Weighted clusters for the spin-1/2 XXZ model on a modulated simple cubic lattice, J = (0.3, 0.5, −0.2, −1), Δ = −0.5

Spins 1/2 sit on an infinite simple cubic lattice with a periodic pattern of couplings. Its 3D cell has four sites (A1, A2, B1, B2), and A2(−1,0,0) is A2 shifted by (−1,0,0) cells. Each cell's twelve bonds form four symmetry classes:
class 1, J₁ = 0.3: A1–A2, A1–A2(−1,0,0) (making chains)
class 2, J₂ = 0.5: A1–B2(0,0,1), A1–B2(−1,0,1), A2–B1(0,−1,0), A2–B1(1,−1,0) (making chains)
class 3, J₃ = −0.2: B1–B2, B1–B2(−1,0,0) (making chains)
class 4, J₄ = −1: A1–B1, A1–B1(0,−1,1), A2–B2, A2–B2(0,−1,1) (making chains)
H = Σ J (SˣᵢSˣⱼ + SʸᵢSʸⱼ + Δ SᶻᵢSᶻⱼ) counts each bond once, with Δ = −0.5 and ħ = 1. Bound the ground-state energy per site, e.

Bounds are rounded outwards (lower ones down, upper ones up). Unless stated otherwise, gaps and percentages come from the printed numbers.

Let t₁, t₂, t₃, t₄ be the means of ⟨SˣSˣ + SʸSʸ⟩ over each class and z₁, z₂, z₃, z₄ those of ⟨SᶻSᶻ⟩ over each class. Then e = 0.15 t₁ + 0.5 t₂ − 0.1 t₃ − t₄ − 0.075 z₁ − 0.25 z₂ + 0.05 z₃ + 0.5 z₄. One bond splits by its total Sᶻ, with levels −0.1125, 0.1875, −0.0375 in class 1; −0.1875, 0.3125, −0.0625 in class 2; −0.125, 0.075, 0.025 in class 3; −0.625, 0.375, 0.125 in class 4. Term by term, e ≥ −(1/2) × 0.1125 − 0.1875 − (1/2) × 0.125 − 0.625 > −0.9313.

Any state bounds e from above. These repeat a unit along the given cell vectors, perhaps with commuting or disjoint gates on top, so that interval arithmetic can evaluate them on the infinite lattice.
optimized unit | repeated by | e ≤
four unentangled spins | (1,0,0) (0,1,0) (0,0,1) | −0.3875 + 10⁻⁶
four spins with 12 commuting gates exp(−iθSᶻSᶻ), one a bond, in local axes | (1,0,0) (0,1,0) (0,0,1) | −0.4502
two 12-site clusters | (2,−1,0) (1,1,0) (0,1,−2) | −0.4469
one 16-site cluster joined by two 4-site gates | (1,1,−1) (1,0,1) (1,−1,−1) | −0.4548

For Anderson's cluster bound, spread one cell's total couplings, 0.6 for t₁, 2 for t₂, −0.4 for t₃, −4 for t₄, −0.3 for z₁, −1 for z₂, 0.2 for z₃ and 2 for z₄, over the matching terms in a cluster, to make an operator W. Averaged over its symmetry copies, ⟨W⟩ = 4e in the ground state, so e ≥ λ/4 for its lowest eigenvalue λ. The weights can be tuned, and other terms added with weights that cancel over equivalent places, since neither changes that average. These are five of 38 clusters tried with tuned weights, each the best trade-off of bound and simplicity in its size range, except IV, picked as a weaker contrast:
I, a class-1 bond with six of its ten neighbours: A1, A2, B1(0,−1,0), B2(0,0,1), B1, B2, B1(0,−1,1), B2(0,−1,1)
II, a class-1 bond with eight of its ten neighbours: A1, A2, B1(0,−1,0), B2(0,0,1), B1(1,−1,0), B2(−1,0,1), B1, B2, B1(0,−1,1), B2(0,−1,1)
III, a square with eight of its 16 neighbours: A1, A2, A1(1,0,0), B2(0,0,1), A2(0,1,0), A2(0,0,1), B2, B2(0,−1,1), B1, B1(1,0,0), B1(0,−1,1), B1(1,−1,1)
IV, B1 with its six neighbours and five further sites: B1, A2(0,1,0), A2(−1,1,0), A1(0,1,0), A1, A1(0,1,−1), B2, B2(−1,0,0), A2, A2(−1,0,0), A2(0,1,−1), A2(−1,1,−1)
V, A1 with its six neighbours and seven further sites: A1, A2, A2(−1,0,0), B1(0,−1,0), B1, B1(0,−1,1), B2(0,0,1), B2(−1,0,1), B2, B2(−1,0,0), B2(0,−1,1), B2(−1,−1,1), A1(0,−1,0), A1(0,0,−1)

The table has certified lower bounds on e, with the number of free weights in brackets. The gap is from a row's best bound to the best trial state's energy, relative to that energy's magnitude, 0.4548.
cluster | sites | bonds by class | equal weights | tuned weights | added pair terms | added four-site terms | gap | seconds
I | 8 | 1+2+2+4 | −0.5441 | none free | none free | none free | 20% | 0.1
II | 10 | 1+4+2+4 | −0.5208 | −0.5208 (2) | −0.5208 (6) | not run | 15% | 0.3
III | 12 | 2+6+4+8 | −0.5230 | −0.5003 (6) | −0.4975 (10) | not run | 9.4% | 0.9
IV | 12 | 6+2+2+6 | −0.5538 | −0.5299 (4) | −0.5222 (12) | not run | 15% | 1
V | 14 | 2+8+4+8 | −0.5151 | −0.4981 (8) | −0.4935 (20) | not run | 8.5% | 5
On V, tuned weights close 28% of the gap from −0.5151 and added pair terms 7.6%. The 10 sites of II beat the 12 of IV by 0.0014.

Number the sites of III from 1 to 12. Each row's terms share its weight evenly.
for | terms | equal weight | mean in a ground state of that W | tuned weight
t₁ | 1–2, 2–3 | 0.6 | 0.011 | 0.6
t₂ | 1–4, 3–4 | 2/3 | −0.183 | 2.47
t₂ | 5–9, 5–10, 6–11, 6–12 | 4/3 | −0.248 | −0.47
t₃ | 7–9, 7–10, 8–11, 8–12 | −0.4 | 0.166 | −0.4
t₄ | 1–9, 1–11, 3–10, 3–12 | −2 | 0.339 | −2.19
t₄ | 2–7, 2–8 | −1 | 0.332 | −0.78
t₄ | 4–5, 4–6 | −1 | 0.333 | −1.03
z₁ | 1–2, 2–3 | −0.3 | 0.010 | −0.3
z₂ | 1–4, 3–4 | −1/3 | −0.004 | −0.99
z₂ | 5–9, 5–10, 6–11, 6–12 | −2/3 | −0.038 | −0.01
z₃ | 7–9, 7–10, 8–11, 8–12 | 0.2 | −0.042 | 0.2
z₄ | 1–9, 1–11, 3–10, 3–12 | 1 | −0.122 | 1.12
z₄ | 2–7, 2–8 | 0.5 | −0.157 | −0.41
z₄ | 4–5, 4–6 | 0.5 | −0.102 | 1.29
Equal weights let t₂ be −0.248 on 5–9 but −0.183 on the equivalent 1–4. Tuning gives these two terms the weights −0.12 and 1.2, and both means become −0.209 in a mixture of the tuned W's lowest states. For total Sᶻ = 0, 1, 2, 3, 4, W's lowest levels are −2.0010, −2.0010, −1.9497, −1.8198, −1.4753, and no other sector goes below the least of them. With these rounded weights, interval Cholesky factorization proves W ≥ −2.0011, so e ≥ −0.5003.

That optimum still tells apart operators that the lattice makes equivalent. Added terms equalize the sets (a) and (b) in turn, each the best of up to four tried, using two of the four further free weights.
set | added terms | mean just before its turn | weight
(a) | SˣSˣ + SʸSʸ on 1–7, 1–8, 3–7, 3–8 | 0.048 | 0.35
(a) | SˣSˣ + SʸSʸ on 2–9, 2–10, 2–11, 2–12 | 0.019 | −0.35
(b) | Sᶻ₁Sᶻ₇, Sᶻ₁Sᶻ₈, Sᶻ₃Sᶻ₇, Sᶻ₃Sᶻ₈ | 0.008 | 0.37
(b) | Sᶻ₂Sᶻ₉, Sᶻ₂Sᶻ₁₀, Sᶻ₂Sᶻ₁₁, Sᶻ₂Sᶻ₁₂ | −0.010 | −0.37
The 14 earlier weights are now 0.6, 2.38, −0.38, −0.4, −2.57, −0.26, −1.17, −0.3, −0.93, −0.07, 0.2, 1.04, −0.27, 1.23. With this rounding, W ≥ −1.9901, so e ≥ −0.4976, a gain of 0.0027. With unrounded weights, the two steps bring 71% and 29% of the gain. The table's −0.4975 comes from a separate certificate, with all ten free weights tuned to seven decimals.

The best lower bound is the table's entry for V with added pair terms, whose certificate isn't printed. So −0.4935 ≤ e ≤ −0.4548, which is 0.0673 to 0.1060 below the unentangled state's −0.3875. Diagonalizing 16 sites with periods (1,1,−1) (1,−1,1) (0,1,1) gives an uncertified −0.4888.
uncertified mean | optimum of cluster V | best trial state | difference × coefficient in e
t₁ | −0.0013 | −0.1875 | −0.0279
t₂ | −0.1976 | −0.1998 | −0.0011
t₃ | 0.1295 | −0.1866 | 0.0316
t₄ | 0.3271 | 0.3057 | 0.0214
z₁ | 0.0074 | 0.0000 | 0.0006
z₂ | −0.0113 | −0.0037 | −0.0019
z₃ | −0.0344 | 0.0000 | 0.0017
z₄ | −0.1101 | −0.0814 | 0.0144
The last column adds up to 0.0388, which differs from cluster V's gap of 0.0387 owing to rounding.

Retuning cluster III, without added terms, at other values of Δ gives these bounds, beside some of its uncertified means:
Δ | e ≥ | z₁ | z₂ | z₃ | z₄
−1.1 | −0.5944 | 0.02 | 0.07 | −0.07 | −0.16
−0.9 | −0.5562 | 0.02 | 0.04 | −0.06 | −0.14
−0.7 | −0.5248 | 0.01 | 0.01 | −0.06 | −0.13
−0.3 | −0.4804 | 0.01 | −0.03 | −0.05 | −0.10
−0.1 | −0.4642 | −0.01 | −0.04 | −0.03 | −0.08
0.3 | −0.4487 | −0.04 | −0.06 | 0.02 | −0.05
Used as a trial state at another Δ, the original ground state has energy e + (0.15 z₁ + 0.5 z₂ − 0.1 z₃ − z₄)(Δ + 0.5), which can't be below that row's bound. Since e ≤ −0.4548, Δ = 0.3 gives 0.15 z₁ + 0.5 z₂ − 0.1 z₃ − z₄ ≥ (−0.4487 + 0.4548)/0.8 ≥ 0.007 and Δ = −1.1 gives 0.15 z₁ + 0.5 z₂ − 0.1 z₃ − z₄ ≤ (−0.5944 + 0.4548)/(−0.6) ≤ 0.233.